Three bosons in a triple well, in one dimension

Three bosons (ħ = m = 1) move in the continuum on the whole line, in the potential v(x) = −6.5/cosh²((x + 2)/0.75) − 7/cosh²(x/0.75) − 6/cosh²((x − 2)/0.75). They have the softened dipolar repulsion w(r) = 1/(r² + 1)^(3/2). E is the lowest level, and E′ the second level.

Bounds, including those on v, orbital energies and Onsager's cost, are rounded outwards (lower ones down, upper ones up). Gaps and the percentage recovered come from the printed numbers.

Cutting the line at ±6 with Neumann conditions can only lower E, and v ≥ −0.001 outside. With one, two or three particles out there, their repulsion dropped and the rest bounded as below, the energy is at least −10.178 − 0.001 = −10.179, −5.364 − 2 × 0.001 = −5.366 or −3 × 0.001 = −0.003. So a lower bound for |x| < 6 holds on the whole line, up to −10.179.

Inside the cuts, orbitals 1 to 4 have energies of at least −5.364, −4.721, −4.326, −2.533. Dropping w gives E ≥ −3 × 5.364 = −16.092.

Onsager: w is positive definite, so the three particles with countercharges 0.8, 1.5 and 0.4 at −2, 0 and 2 have energy ≥ 0, self-terms included. In place of their repulsion, v gains 0.8w(|x + 2|) + 1.5w(|x|) + 0.4w(|x − 2|), at a cost of ½(3 + 0.8² + 1.5² + 0.4²)w(0) + 1.8w(2) + 0.32w(4) ≤ 3.191. The new levels inside the cuts give E ≥ −3 × 4.129 − 3.191 = −15.578, recovering 36% of w's effect (about 1.42).

A preliminary trial state gives E ≤ −14.67. Bazley's inequality w ≥ P[P(w + c)⁻¹P]⁻¹P − c holds for any projection P and shift c > 0. If P keeps the orbital products with energy under the cutoff −14.67 + 3c, all others stay at or above −14.67, and a finite matrix gives the bound. Projected singly, the pairs in the orbitals (1,1,1), even or odd under exchange, would trade means for harmonic means:
pair | number | ⟨w⟩ | 1/⟨1/(w + 0.05)⟩ − 0.05
(1,1) even | 3 | 0.657 | 0.425
First order is about −16.092 + 3 × 0.657 ≈ −14.121. The cutoff −14.52 keeps four states and gives −14.823. The best trial state's main configurations in the first eight orbitals have these uncertified weights.
orbitals | energy | in that matrix's lowest state | in the best trial state
(1,1,1) | −3 × 5.364 = −16.092 | 0.4428 | 0.4170
(1,1,2) | −2 × 5.364 − 4.721 = −15.449 | 0.4625 | 0.4139
(1,1,3) | −2 × 5.364 − 4.326 = −15.054 | 0.0787 | 0.1107
(1,2,3) | −5.364 − 4.721 − 4.326 = −14.411 | left out | 0.0364
(1,2,2) | −5.364 − 2 × 4.721 = −14.806 | 0.0159 | 0.0176
(1,1,4) | −2 × 5.364 − 2.533 = −13.261 | left out | 0.0012
(2,2,3) | −2 × 4.721 − 4.326 = −13.768 | left out | 0.0009
all others | – | 0.0001 | 0.0023

Rayleigh–Ritz with walls at ±6 gives upper bounds, and gaps are relative to w's effect, 1.42.
c | cutoff | Neumann states | lower | upper | gap | time
0.05 | −14.52 | 4 | −14.83 | −14.63 | 14% | 50 ms
0.7 | −12.57 | 12 | −14.706 | −14.667 | 2.7% | 60 ms
1.5 | −10.17 | 30 | −14.683 | −14.670 | 0.92% | 60 ms
3 | −5.67 | 124 | −14.6754 | −14.6736 | 0.13% | 80 ms
7 | 6.33 | 906 | −14.674098 | −14.674034 | 0.0045% | 0.65 s
So −14.674098 ≤ E ≤ −14.674034. The trial state has ⟨Σw⟩ ≈ 0.937 and largest natural occupations 2.685, 0.296, 0.018, 0.001, with 0.951, 1.765 and 0.284 particles nearest to x = −2, 0 and 2.

The same method encloses the other states.
state | bound without w (inside the cuts) | main orbitals and weight | lower | upper | minus E
second level | −15.449 | (1,1,3), 48% | −14.256857 | −14.256798 | [0.417177, 0.417300]
third level | −15.054 | (1,2,3), 53% | −14.012292 | −14.012221 | [0.661742, 0.661877]

Other repulsions give:
w | E | E′ − E
0.1/(r² + 1)^(3/2) | [−15.89816, −15.89814] | [0.56892, 0.56896]
0.25/(r² + 1)^(3/2) | [−15.62618, −15.62611] | [0.48347, 0.48360]
0.5/(r² + 1)^(3/2) | [−15.23753, −15.23737] | [0.42734, 0.42767]
1.5/(r² + 1)^(3/2) | [−14.28245, −14.28219] | [0.40524, 0.40593]